A spin glass with local fields on the diamond lattice, repeating every 16 sites

The infinite diamond lattice has sites (0,0,0), (1,1,1), repeated with periods (2,2,0), (2,0,2) and (0,2,2), with metric R² = x² + y² + z². Spins σ = ±1 have H = −Σ J σσ′ − Σ η σ, with bonds on the pairs at R² = 3. The couplings have periods (4,4,0), (4,0,4) and (0,4,4). A cell's sites are a (0,0,0), b (2,2,0), c (1,1,1), d (3,3,1), e (2,0,2), f (0,2,2), g (4,2,2), h (2,4,2), i (3,1,3), j (1,3,3), k (5,3,3), l (3,5,3), m (2,2,4), n (4,4,4), o (3,3,5), p (5,5,5). Two letters name a bond, which may cross into the next cell. Unless listed, J = 1 and η = 0.

Sample 1: J = −1 on bk, jm; η = −1 on d, j, m; η = 1 on f; η = 2 on b.
Sample 2: J = −1 on ai, dh, ei, hj, hp, no; η = −1 on p; η = 1 on k; η = −2 on c, d, f; η = 2 on h.
Sample 3: J = −1 on bk, gp, im, np; η = −1 on a, b, h, n; η = 1 on e, k; η = −2 on d, f; η = 2 on i, l, o, p.
Sample 4: J = −1 on bc, bd, fo, gp, hp, mp; η = −1 on b, c; η = 1 on e, m; η = −2 on i, p; η = 2 on d, n, o.

Bound each sample's ground-state energy per cell, E₀, over all configurations of the infinite lattice.

Per cell, E = −S + 2W, where S is the sum of the strengths |J| and |η|, and W is that sum over the broken (positive) terms. A loop with a negative product of J, or a path [a…b] with a negative product of J and its two end fields, must break one of these terms. If such loops and paths are weighted so that those through each term add to at most its strength, their total weight is at most W. Those tried here repeat no letter, paths have at most 6 terms, and loops must close in the infinite lattice.

Sample 1 has S = 38. Its shortest candidates have 3 terms ([bd], [fj], [jm]), and the best weights give W ≥ 2. Breaking bd, j in every cell (a single letter is a field) would pay for these, but gives [fom] no break. Allowing up to 4, 5, 6 terms (4, 22, 64 candidates) gives 5/2, 3, 5.
The certificate puts weight 1 on [bd], [fj], bkeofl, hjmonl, [bcaim]. So E₀ ≥ −38 + 2·5 = −28.
Setting σ = +1 on the whole cell breaks bk, jm, d, j, m, so W = 5 and E₀ = −28. The shortest loops and paths proved 40% of W. A ground state can break terms with spare strength only at zero density, and here these are ad, aj, ce, cf, dg, dh, ei, gi, gk, gp, hp, kn, mp, np.

Sample 2 has S = 42. Its shortest candidates have 4 terms ([cbk], [cek], [dbk], [dgk], [flh], [kgp], [knp]), and the best weights give W ≥ 2. Breaking fl, k in every cell would pay for these, but gives [cblh] no break. Allowing up to 5, 6 terms (23, 79 candidates) gives 3, 5.
The certificate puts weight 1 on [dbk], [flh], [fonp], aigphj, ceimjf. So E₀ ≥ −42 + 2·5 = −32.
Setting σ = +1 only on h, i breaks gi, hl, im, no, k, so W = 5 and E₀ = −32. The shortest loops and paths proved 40% of W. Strength is spare on ac, ad, bc, bl, dg, dh, ek, eo, gk, kn, ln, mo, mp, c, d, h.

Sample 3 has S = 50. Its shortest candidates have 3 terms ([ai], [bl], [fl], [fo], [hl], [hp], [kn], [ln], [no]), and the best weights give W ≥ 6. Breaking ai, bl, fl, fo, h, n in every cell would pay for these, but gives [ace] no break. Allowing up to 4, 5, 6 terms (32, 130, 334 candidates) gives 9, 9, 11.
The certificate puts weight 1 on [fo], [hl], [dgi]; 1/2 on [ai], [bl], [no], [dhp], [dbl], [eon], [ecf], [imo], [knp], [adhp], [bkgp], [flnk], adbkei, ceimjf, ekgpmo, fjmpnl. So E₀ ≥ −50 + 2·11 = −28.
Setting σ = +1 only on e, g, i, k, n, o breaks ai, ce, dg, fo, ln, mo, l, n, p, so W = 11 and E₀ = −28. The shortest loops and paths proved 55% of W. Strength is spare on ac, aj, bc, hj.

Sample 4 has S = 46. Its shortest candidates have 3 terms ([bc], [ce], [ei], [im], [np]), and the best weights give W ≥ 4. Breaking bc, im, np, e in every cell would pay for these, but gives [bln] no break. Allowing up to 4, 5 terms (19, 64 candidates) gives 5, 7.
The certificate puts weight 1 on [ce], [np], [imo], [igp], [blhd], [dbkn], [mjfo]. So E₀ ≥ −46 + 2·7 = −32.
Setting σ = −1 only on b, p breaks bk, bl, fo, np, c, i, so W = 7 and E₀ = −32. The shortest loops and paths proved 57% of W. Strength is spare on ac, ad, ai, aj, bc, cf, dg, ei, ek, eo, fl, gk, hj, hp, ln, mp, no.

All this took 0.5 s.